A ground-state bootstrap for the XZ chain in a field

Each site n ∈ ℤ has a spin ½, with Pauli matrices Xₙ, Yₙ, Zₙ, and

H = Σₙ [−XₙXₙ₊₁ − 0.75 ZₙZₙ₊₁ − 2 Zₙ].

Without a trial state, bound ⟨XₙXₙ₊₁⟩ and the energy per site, e, in every translation-invariant ground state.

Bounds are rounded outwards (lower ones down, upper ones up). Widths and percentages come from the printed bounds.

A ground state is stationary and no local operator A can lower its energy, so ⟨[H, A]⟩ = 0 and ⟨A†[H, A]⟩ ≥ 0. Here

[H, Xₙ] = 2i(−2Yₙ − 0.75Zₙ₋₁Yₙ − 0.75YₙZₙ₊₁),
[H, Yₙ] = 2i(2Xₙ − Xₙ₋₁Zₙ + 0.75Zₙ₋₁Xₙ + 0.75XₙZₙ₊₁ − ZₙXₙ₊₁),
[H, Zₙ] = 2i(Xₙ₋₁Yₙ + YₙXₙ₊₁).

A semidefinite program over locally translation-invariant density matrices on three spins gives only ⟨XₙXₙ₊₁⟩ ≥ −1. Each line adds one equation, or the real part of one inequality, rescaled and with its strings translated to the origin. It was picked for its gain and brevity, from up to 12 violated ones tried at that step. Its value at the previous optimum and the program's new bound follow.
- A = Y₁X₂ + iY₁Y₂ + 2iZ₁Z₂: ⟨9Z₁ + 32X₁X₂ − 8Y₁Y₂ − 2Z₁Z₂ − 16X₁X₃ − X₁X₂Z₃ + 4X₁Z₂X₃ − 3Z₁Y₂Y₃ − 3Z₁Z₂Z₃⟩ ≥ 8 (was −48.00), and now ⟨XₙXₙ₊₁⟩ ≥ −0.290.
- A = X₁ + 2iY₁ + X₁Z₂: ⟨Z₁ − 20X₁X₂ − 8Y₁Y₂ − 26Z₁Z₂ + 6Z₁Z₃ − 3Z₁Z₂Z₃⟩ ≤ −22 (was 19.23), and now ⟨XₙXₙ₊₁⟩ ≥ 0.047.
- A = X₁X₂ + iY₁X₂ − Z₁Z₂: ⟨22Z₁ + 24X₁X₂ − 8Y₁Y₂ − 4Z₁Z₂ + 3X₁X₂Z₃ + 4X₁Z₂X₃ − 3Z₁Y₂Y₃ − 6Z₁Z₂Z₃⟩ ≥ 16 (was 12.82), and now ⟨XₙXₙ₊₁⟩ ≥ 0.096.
- A = Y₁X₂: ⟨4Z₁ − 8X₁X₂ + 8Y₁Y₂ + 4X₁Z₂X₃ + 3Y₁Y₂Z₃ − 3Z₁X₂X₃⟩ = 0 (was 1.46), and now ⟨XₙXₙ₊₁⟩ ≥ 0.116.

Starting afresh from ⟨XₙXₙ₊₁⟩ ≤ 1:
- A = 2X₁ + 2iY₁ + iY₂: ⟨16Z₁ + 6X₁X₂ − 8Y₁Y₂ + 19Z₁Z₂ − 3X₁X₂Z₃ + 4X₁Z₂X₃ − 3Z₁Y₂Y₃⟩ ≥ 32 (was 6.00), and now ⟨XₙXₙ₊₁⟩ ≤ 0.680.
- A = Y₁X₂: ⟨4Z₁ − 8X₁X₂ + 8Y₁Y₂ + 4X₁Z₂X₃ + 3Y₁Y₂Z₃ − 3Z₁X₂X₃⟩ = 0 (was −7.19), and now ⟨XₙXₙ₊₁⟩ ≤ 0.341.
- A = 2X₁ + iY₁ + iY₁Z₂: ⟨Z₁ − 8X₁X₂ − 26Z₁Z₂ + 6Z₁Z₃ − 4X₁X₂Z₃ − 3Z₁Z₂Z₃⟩ ≤ −22 (was −19.53), and now ⟨XₙXₙ₊₁⟩ ≤ 0.282.
- A = X₁X₂ + Y₁Y₂ + Z₁Z₂: ⟨4X₁X₂ + 3Z₁Z₂ − 4X₁X₃ − 3Z₁Z₃⟩ ≥ 0 (was −0.26), and now ⟨XₙXₙ₊₁⟩ ≤ 0.279.

Starting afresh from e ≤ 1.659:
- A = Y₁ + 2iZ₁X₂ − Z₁Y₂: ⟨28Z₁ + 56X₁X₂ + 20Y₁Y₂ + 36Z₁Z₂ − 16X₁X₃ − 13X₁X₂Z₃ − 4X₁Z₂X₃ + 3Z₁Y₂Y₃⟩ ≥ 48 (was −90.07), and now e ≤ −0.842.
- A = X₁X₂ + iY₁X₂ − Z₁Z₂: ⟨22Z₁ + 24X₁X₂ − 8Y₁Y₂ − 4Z₁Z₂ + 3X₁X₂Z₃ + 4X₁Z₂X₃ − 3Z₁Y₂Y₃ − 6Z₁Z₂Z₃⟩ ≥ 16 (was −18.71), and now e ≤ −1.080.
- A = Y₁ − 2iX₂ + 2Y₂: ⟨16Z₁ + 6X₁X₂ − 8Y₁Y₂ + 19Z₁Z₂ + 4X₁Z₂X₃ − 3Y₁Y₂Z₃ − 3Z₁X₂X₃⟩ ≥ 32 (was 11.28), and now e ≤ −2.116.

The state may be averaged over complex conjugation and over the Pauli strings that commute with H, which settles many equations. With the remaining ones that fit the window (for single strings A within it), and the inequalities of all A on k adjacent spins, the bounds are as follows. Widths are those of e, relative to the estimate |e| ≈ 2.84126 from the trial state below.

spins | k | equations | ⟨XₙXₙ₊₁⟩ | e | width / |e| | time
3 | 2 | 2 | 0.129 to 0.260 | −2.858 to −2.778 | 2.8% | 0.08 s
4 | 3 | 10 | 0.170 to 0.197 | −2.8446 to −2.8380 | 0.23% | 0.3 s
5 | 3 | 44 | 0.1797 to 0.1869 | −2.8420 to −2.8405 | 0.053% | 0.5 s
6 | 3 | 184 | 0.1822 to 0.1844 | −2.84145 to −2.84108 | 0.013% | 9 s

A matrix-product state of bond dimension 16 has ⟨XₙXₙ₊₁⟩ = 0.1833 and proves e ≤ −2.84126. On six spins:

conditions | ⟨XₙXₙ₊₁⟩
equations only | −0.720 to 0.611
equations, k = 1 | 0.144 to 0.235
equations, k = 2 | 0.177 to 0.201
equations, k = 3 | 0.1822 to 0.1844
e ≤ −2.84126 only | 0.175 to 0.193
equations, k = 3, e ≤ −2.84126 | 0.1831 to 0.1844

The interval from commutators, of width 0.0022, is 8.2 times narrower than the one from the trial energy, of width 0.018. Without a trial state, the best bounds are 0.1822 ≤ ⟨XₙXₙ₊₁⟩ ≤ 0.1844 and −2.84145 ≤ e ≤ −2.84108. They come from the first table's row for six spins. The programs' certificates are not printed.